A quantum dot of ten unit cubes in two layers

Layer 1:
· · A B
· · C ·
D E F ·

Layer 2:
· · · ·
· · G ·
H I J ·

Layers are stacked along z, with x to the right and y up the page. Bound the lowest eigenvalue λ of the continuum −∇² in the union of A to J, with ψ = 0 on its surface. Then bound the probabilities of some well-occupied cubes.

Bounds, including those on probabilities, are rounded outwards (lower ones down, upper ones up). Gaps and the probabilities' ranges come from the printed bounds.

Enlarging the dot lowers λ, so the enclosing 4×3×2 box gives λ ≥ π²(1/16 + 1/9 + 1/4) ≥ 4.180. The ball of the same volume 10, with a radius just under 1.3366, lies lower too (Faber–Krahn), so λ ≥ π²/1.3366² ≥ 5.524. Along a wall-to-wall chord of length ℓ, the kinetic energy is at least π²/ℓ² per unit probability. Summed over the axis-parallel chords through a point, 1/ℓ² is 1/9 + 1/9 + 1/4 = 17/36 in F; 1/9 + 1/4 + 1/4 = 11/18 in J; 1/9 + 1/4 + 1 = 49/36 in A, C, D, E, H and I; 1/4 + 1/4 + 1 = 3/2 in G; 1/4 + 1 + 1 = 9/4 in B. So λ ≥ 17π²/36 ≥ 4.660.

A plane section, which costs at least its own lowest level (certified separately), can replace two of the chords. Each cube then pays for its section and for the chord normal to it.

normal | sections and their lower bounds | a cheapest cube | λ ≥
x | ACFGJ 4.69; DH, EI 12.33; B 19.73 | F: 4.69 + π²/9 | 5.78
y | DEFHIJ 3.56; AB, CG 12.33 | F: 3.56 + π²/9 | 4.65
z | ABCDEF 8.91; GHIJ 9.35 | C: 8.91 + π²/4 | 11.37

The inscribed 3×1×2 box DEFHIJ gives λ ≤ 49π²/36 ≤ 13.44. A better trial state mixes the normalized ground states of two boxes, each extended by zero: u₁ on DEFHIJ (3×1×2, level 13.44) and u₂ on CFGJ (1×2×2, level 14.81). Where they overlap, (∫uᵢuⱼ, ∫∇uᵢ·∇uⱼ) is (0.214, 1.30) for u₁u₂. These are rounded to the safe side, and ψ = 5u₁ + 3u₂ has ∫ψ² ≥ 40.42 and ∫|∇ψ|² ≤ 508.29, so λ ≤ 12.58.

Hersch's method gives each shared face its own number p, and adds p∫ψ² over that face to the energy on one side and −p∫ψ² on the other, which changes nothing in total. Each cube then separates into intervals with these Robin coefficients at their ends (∞ at walls), and λ is at least the lowest cube's level. The table gives each interval's two coefficients and its ground state, with rounded constants and coordinates measured within the cube, and adds up the exact levels, each rounded down.

cube | x ends: ground state | y | z | level ≥
A | (∞, 2.9): sin(2.44x) | (−2.2, ∞): sinh(2.14(1−y)) | (∞, ∞): sin(πz) | 5.96 − 4.58 + 9.86 = 11.24
B | (−2.9, ∞): sinh(2.88(1−x)) | (∞, ∞): sin(πy) | (∞, ∞): sin(πz) | −8.31 + 9.86 + 9.86 = 11.41
C | (∞, ∞): sin(πx) | (−1.2, 2.2): sinh(1.12(1−y) + 0.56) | (∞, 0.1): sin(1.63z) | 9.86 − 1.26 + 2.66 = 11.26
D | (∞, −1.3): sinh(0.978x) | (∞, ∞): sin(πy) | (∞, 0): sin(πz/2) | −0.96 + 9.86 + 2.46 = 11.36
E | (1.3, −1.1): sinh(1.08x + 1.2) | (∞, ∞): sin(πy) | (∞, 0): sin(πz/2) | −1.16 + 9.86 + 2.46 = 11.16
F | (1.1, ∞): sin(2.06(1−x)) | (∞, 1.2): sin(2.09y) | (∞, 0): sin(πz/2) | 4.24 + 4.37 + 2.46 = 11.07
G | (∞, ∞): sin(πx) | (−1.3, ∞): sinh(0.978(1−y)) | (−0.1, ∞): sin(1.50(1−z)) | 9.86 − 0.96 + 2.26 = 11.16
H | (∞, −1.3): sinh(0.978x) | (∞, ∞): sin(πy) | (0, ∞): cos(πz/2) | −0.96 + 9.86 + 2.46 = 11.36
I | (1.3, −1.1): sinh(1.08x + 1.2) | (∞, ∞): sin(πy) | (0, ∞): cos(πz/2) | −1.16 + 9.86 + 2.46 = 11.16
J | (1.1, ∞): sin(2.06(1−x)) | (∞, 1.3): sin(2.12y) | (0, ∞): cos(πz/2) | 4.24 + 4.49 + 2.46 = 11.19

Hence λ ≥ 11.07, set by F, which falls short of the planes' 11.37. Subdividing tightens this. Each row below uses the optimal p on its grid for the lower bound, and Rayleigh–Ritz with piecewise triquadratic functions for the upper one. Graded parts grow as 1:3:5 from both ends.

parts per side | numbers p | functions | lower | upper | gap/upper | time
1 | 12 | 25 | 11.18 | 12.12 | 7.8% | 10 ms
2 equal | 168 | 387 | 11.38 | 11.95 | 4.8% | 40 ms
4 equal | 1632 | 4039 | 11.61 | 11.87 | 2.2% | 0.4 s
4 graded | 1632 | 4039 | 11.67 | 11.86 | 1.6% | 0.4 s
6 graded | 5832 | 14795 | 11.753 | 11.845 | 0.78% | 2.5 s

Add a potential ±v where the ground state has probability P. As a trial state it gives λ(±v) ≤ λ ± vP, so with λ ≤ 11.845, Hersch's lower bounds on λ(+v) and λ(−v) confine P.

place | v | λ(+v) ≥ | λ(−v) ≥ | proved range of P | best trial state
F | 2 | 12.147 | 11.072 | 15.1% to 38.7% | 26.7%
J | 2 | 12.143 | 11.075 | 14.9% to 38.5% | 26.5%
E | 5 | 12.133 | 10.561 | 5.7% to 25.7% | 13.7%